The saturation field of a Heisenberg magnet on the infinite cubic lattice with pendant sites

Site i has spin sᵢ and spin vector Sᵢ (ħ = 1), for which its name also stands. Letters name the sites of a cell, subscripts give the cell's coordinates, and H is the sum of h over all translations. When −BΣᵢ Sᵢᶻ is added, the fully polarized state is a ground state exactly when B ≥ B*. Enclose B* for
  (a) h = 4a₀₀₀·a₁₀₀ + 4a₀₀₀·a₀₁₀ + 4a₀₀₀·a₀₀₁ + 3a₀₀₀·b₀₀₀, with all spins 1/2
  (b) h = 3a₀₀₀·a₁₀₀ + 3a₀₀₀·a₀₁₀ + 3a₀₀₀·a₀₀₁ + 4a₀₀₀·b₀₀₀, with all spins 3/2
  (c) h = a₀₀₀·a₁₀₀ + a₀₀₀·a₀₁₀ + a₀₀₀·a₀₀₁ + a₀₀₀·b₀₀₀, with spin 3/2 on site a; 2 on site b
  (d) h = 2a₀₀₀·a₁₀₀ + 2a₀₀₀·a₀₁₀ + 2a₀₀₀·a₀₀₁ + a₀₀₀·b₀₀₀, with spin 1 on site a; 1/2 on site b

Bounds are rounded outwards (lower ones down, upper ones up). Percentages come from the rounded numbers as printed.

(a) Put nᵢ = sᵢ − Sᵢᶻ ≥ 0 and let J be the couplings. Counted from the polarized state, the energy is Σ Jnᵢnⱼ + Σ (B − Σⱼ Jsⱼ)nᵢ plus the transverse exchange. With |A|² = A†A, that exchange is the cross part of W/2, where
  W = 4|a₀₀₀⁺ + a₁₀₀⁺|² + 4|a₀₀₀⁺ + a₀₁₀⁺|² + 4|a₀₀₀⁺ + a₀₀₁⁺|² + (3/4)|a₀₀₀⁺ + 4b₀₀₀⁺|² + translates.
The rest of W is Σ κᵢSᵢ⁻Sᵢ⁺, and Sᵢ⁻Sᵢ⁺ = nᵢ(2sᵢ + 1 − nᵢ) ≤ 2sᵢnᵢ. Both W and Σ Jnᵢnⱼ are nonnegative and can be dropped. So no number of flips lowers the energy once B ≥ Σⱼ Jsⱼ + κᵢsᵢ at every site:
site | Σⱼ Jsⱼ | κᵢ | field
a | 27/2 | 4 + 4 + 4 + 4 + 4 + 4 + 3/4 = 99/4 | 207/8
b | 3/2 | 12 | 15/2
So B* ≤ 207/8.

One magnon, made by Σ uᵢSᵢ⁻, lowers the energy if B < Σ Jsᵢsⱼ(uᵢ − uⱼ)²/Σ sᵢuᵢ². With u = (1, 0), changing sign from cell to cell along x, y and z,
  B* ≥ [3·2² + (3/4)·1²]/[(1/2)·1²] = 51/2 = 25.5.

Hence 25.5 ≤ B* ≤ 25.875, a gap of 1.5% of the lower bound.

(b) Now
  W = 3|a₀₀₀⁺ + a₁₀₀⁺|² + 3|a₀₀₀⁺ + a₀₁₀⁺|² + 3|a₀₀₀⁺ + a₀₀₁⁺|² + |a₀₀₀⁺ + 4b₀₀₀⁺|² + translates.
It is enough that B reach these fields:
site | Σⱼ Jsⱼ | κᵢ | field
a | 33 | 3 + 3 + 3 + 3 + 3 + 3 + 1 = 19 | 123/2
b | 6 | 16 | 30
So B* ≤ 123/2.

With u = (8, −1), changing sign from cell to cell along x, y and z,
  B* ≥ [(81/4)·16² + 9·9²]/[(3/2)·8² + (3/2)·1²] = 3942/65 ≥ 60.6461.

Hence 60.6461 ≤ B* ≤ 61.5, a gap of 1.4% of the lower bound.

(c) Now
  W = |a₀₀₀⁺ + a₁₀₀⁺|² + |a₀₀₀⁺ + a₀₁₀⁺|² + |a₀₀₀⁺ + a₀₀₁⁺|² + (1/4)|a₀₀₀⁺ + 4b₀₀₀⁺|² + translates.
It is enough that B reach these fields:
site | Σⱼ Jsⱼ | κᵢ | field
a | 11 | 1 + 1 + 1 + 1 + 1 + 1 + 1/4 = 25/4 | 163/8
b | 3/2 | 4 | 19/2
So B* ≤ 163/8.

With u = (8, −1), changing sign from cell to cell along x, y and z,
  B* ≥ [(27/4)·16² + 3·9²]/[(3/2)·8² + 2·1²] = 1971/98 ≥ 20.1122.

Hence 20.1122 ≤ B* ≤ 20.375, a gap of 1.3% of the lower bound.

(d) Now
  W = 2|a₀₀₀⁺ + a₁₀₀⁺|² + 2|a₀₀₀⁺ + a₀₁₀⁺|² + 2|a₀₀₀⁺ + a₀₀₁⁺|² + (1/4)|a₀₀₀⁺ + 4b₀₀₀⁺|² + translates.
It is enough that B reach these fields:
site | Σⱼ Jsⱼ | κᵢ | field
a | 25/2 | 2 + 2 + 2 + 2 + 2 + 2 + 1/4 = 49/4 | 99/4
b | 1 | 4 | 3
So B* ≤ 99/4.

With u = (1, 0), changing sign from cell to cell along x, y and z,
  B* ≥ [6·2² + (1/2)·1²]/[1²] = 49/2 = 24.5.

Hence 24.5 ≤ B* ≤ 24.75, a gap of 1.0% of the lower bound.